Exactly solvable pieces for the spin-1 Heisenberg model on the line graph of the hyperkagome lattice, J = (−2/3, 1, 1/4)

Spins 1 sit on the infinite line graph of the hyperkagome lattice (a site on each of its bonds, with two sites joined if those bonds meet). Its 3D cell has twelve sites (A1 to A12), and A7(0,0,−1) is A7 shifted by (0,0,−1) cells. Each cell's 36 bonds form three symmetry classes:
class 1, J₁ = −2/3: A1–A2, A1–A4, A2–A4, A3–A6, A3–A8, A5–A9, A5–A11, A6–A8, A7–A10, A7–A12, A9–A11, A10–A12 (making triangles)
class 2, J₂ = 1: A1–A3, A1–A7(0,0,−1), A2–A8, A2–A11, A3–A7, A4–A5, A4–A12(0,0,−1), A5–A12(0,−1,−1), A6–A9(−1,0,0), A6–A10, A8–A11(−1,0,0), A9–A10(0,−1,−1) (making chains)
class 3, J₃ = 1/4: A1–A8, A1–A12(0,0,−1), A2–A3, A2–A5, A3–A10, A4–A7(0,0,−1), A4–A11, A5–A10(0,−1,−1), A6–A7, A6–A11(−1,0,0), A8–A9(−1,0,0), A9–A12(0,−1,−1) (making chains)
H = Σ J Sᵢ·Sⱼ counts each bond once, with ħ = 1. Bound the ground-state energy per site, e.

Decimal bounds are rounded outwards (lower ones down, upper ones up). Gaps and percentages come from the printed numbers.

Let cₖ be the mean of ⟨S·S⟩ over class k. The classes have 1, 1 and 1 bonds per site, so e = −(2/3)c₁ + c₂ + (1/4)c₃. An operator inequality on a small piece, averaged over its symmetry copies, constrains c₁, c₂ and c₃ in any state. Minimizing e under such constraints gives a lower bound. A piece's sites are numbered as listed, and a sum of spins shares its letter with its quantum number.

Single bonds allow −2 ≤ c₁, c₂, c₃ ≤ 1, so e ≥ −19/6, with the optimum c = (1, −2, −2).

Stars.
(a) On the two-arm star {A1, A3, A7(0,0,−1)}, K = S₂+S₃ and T = S₁+K give S₁·K = (1/2)T(T+1) − (1/2)K(K+1) − 1, with minimum −3 at (K, T) = (2, 1) (next −2 at (1, 0), then −1 at (1, 1) and (2, 2)). Its two bonds of class 2 give 2c₂ ≥ −3, which the last optimum's −4 violates.
(b) On the three-arm star {A1, A3, A8, A7(0,0,−1)}, K = S₂+S₃+S₄ and T = S₁+K give S₁·K = (1/2)T(T+1) − (1/2)K(K+1) − 1, with minimum −4 at (K, T) = (3, 2) (next −3 at (2, 1), then −2 at (1, 0)). Its bonds 1–2, 1–4 (class 2) and 1–3 (class 3) give 2c₂ + c₃ ≥ −4, which the last optimum's −6 violates.
By c₁ ≤ 1, (a) and (b), e = (2/3)(−c₁) + (1/4)(2c₂) + (1/4)(2c₂ + c₃) ≥ −2/3 − 3/4 − 1 = −29/12, now at c = (1, −3/2, −1).

Simplices.
(c) On the tetrahedron {A1, A2, A3, A8}, T = S₁+S₂+S₃+S₄ gives S₁·S₂ + S₁·S₃ + S₁·S₄ + S₂·S₃ + S₂·S₄ + S₃·S₄ = (1/2)T(T+1) − 4, with minimum −4 at T = 0 (next −3 at 1, then −1 at 2). Its bonds 1–2, 3–4 (class 1), 1–3, 2–4 (class 2) and 1–4, 2–3 (class 3) give 2c₁ + 2c₂ + 2c₃ ≥ −4, which the last optimum's −3 satisfies.
They gain nothing, as c = (1, −3/2, −1) still satisfies both inequalities kept for these pieces. The other is 3c₁ ≥ −3, from equal weights on the triangle {A1, A2, A4}.

Complete multipartite pieces.
(d) On the square {A1, A2, A3, A8} (opposite corners first), K = S₁+S₂, L = S₃+S₄ and T = K+L give K·L = (1/2)T(T+1) − (1/2)L(L+1) − (1/2)K(K+1), with minimum −6 at (K, L, T) = (2, 2, 0) (next −5 at (2, 2, 1)). Its bonds 1–3, 2–4 (class 2) and 1–4, 2–3 (class 3) give 2c₂ + 2c₃ ≥ −6, which the last optimum's −5 satisfies.
They gain nothing, as c = (1, −3/2, −1) still satisfies all 5 inequalities kept for these pieces. The others aren't listed here.

Pieces with weighted inner bonds gain nothing, as c = (1, −3/2, −1) still satisfies all 129 inequalities kept for these pieces, which aren't listed here.

Trial states give upper bounds.
Put A3, A5, A6, A8, A9 and A11 down and A1, A2, A4, A7, A10 and A12 up, reversing with each step along the first, second or third axis. Then 0 of 12, 12 of 12 and 12 of 12 bonds are antiparallel, so c = (1, −1, −1) and e ≤ −23/12 < −1.9166.
On each antiparallel bond of class 2, with i up and j down, now apply exp(−2iθ SˣᵢSʸⱼ), and write s = sin θ, u = cos θ. These gates commute, and a partner of spin S shortens a site's mean spin by u^(2S). Summing 2S over a site's partners gives m = 4. With g = uᵐ⁻¹, a gated bond's ⟨S·S⟩ is multiplied by gᵢgⱼ + s(gᵢ + gⱼ), and any other's by u^(2S) for each partner that its ends don't share:
  c₁ = u⁸
  c₂ = −u⁶ − 2su³
  c₃ = −u⁸
At s = 0.14, c ≈ (0.92387, −1.21415, −0.92387) and e ≤ −2.0610.

Each row keeps the pieces above it, except in the last column. Gaps run from the exact fractions above to the −2.0610 of the gated state, relative to its magnitude.
pieces added | inequalities kept for these pieces (the strongest for each left side) | e ≥ | gap | e ≥ from these and single bonds
single bonds | 6 | −3.1667 | 54% | −3.1667
stars | 16 | −2.4167 | 17% | −2.4167
simplices | 2 | −2.4167 | 17% | −2.9167
complete multipartite pieces | 5 | −2.4167 | 17% | −2.9167
pieces with weighted inner bonds | 129 | −2.4167 | 17% | −2.4792
The last column also rests on:
  c₁ + 4c₂ + 2c₃ ≥ −7, from weights 2 (1–2, 1–3, 1–4) and 1 (3–4) on the tailed triangle {A1, A7(0,0,−1), A3, A8}
  −6c₁ + 4c₂ − 6c₃ ≥ −8, from weights 2 (1–2, 3–4) and −3 (1–3, 1–4, 2–3, 2–4) on the tetrahedron {A1, A3, A2, A8}
  for simplices, e = (11/12)(−c₁) + (3/4)c₂ + (1/8)(2c₁ + 2c₂ + 2c₃) ≥ −11/12 − 3/2 − 1/2 = −35/12
  for complete multipartite pieces, e = (2/3)(−c₁) + (3/4)c₂ + (1/8)(2c₂ + 2c₃) ≥ −2/3 − 3/2 − 3/4 = −35/12
  for pieces with weighted inner bonds, e = (67/96)(−c₁) + (7/32)(c₁ + 4c₂ + 2c₃) + (1/32)(−6c₁ + 4c₂ − 6c₃) ≥ −67/96 − 49/32 − 1/4 = −119/48
Of the inequalities kept in all rows together, 145 aren't printed above, as no bound in the table needs them.

So −2.4167 ≤ e ≤ −2.0610. The gated state leaves slack 0.0761 in c₁ ≤ 1, 0.5717 in (a) and 0.6478 in (b). Multiplied by 2/3, 1/4 and 1/4, that is 14%, 40% and 46% of the gap of 0.3557. With e ≤ −2.0610, single bonds and the lettered inequalities force c₁ ≥ 0.475; −1.500 ≤ c₂ ≤ −0.894; c₃ ≤ 0.423.

Varying J₃ alone also uses:
  c₂ + 2c₃ ≥ −4, from equal weights on the three-arm star {A1, A3, A8, A12(0,0,−1)}
  2c₂ + 2c₃ ≥ −5, from equal weights on the four-arm star {A1, A3, A8, A7(0,0,−1), A12(0,0,−1)}
The bound is then a broken line:
J₃ | optimal c | e ≥
0 to 1 | (1, −3/2, −1) | −13/6 − J₃
1 to 2 | (1, −1, −3/2) | −5/3 − (3/2)J₃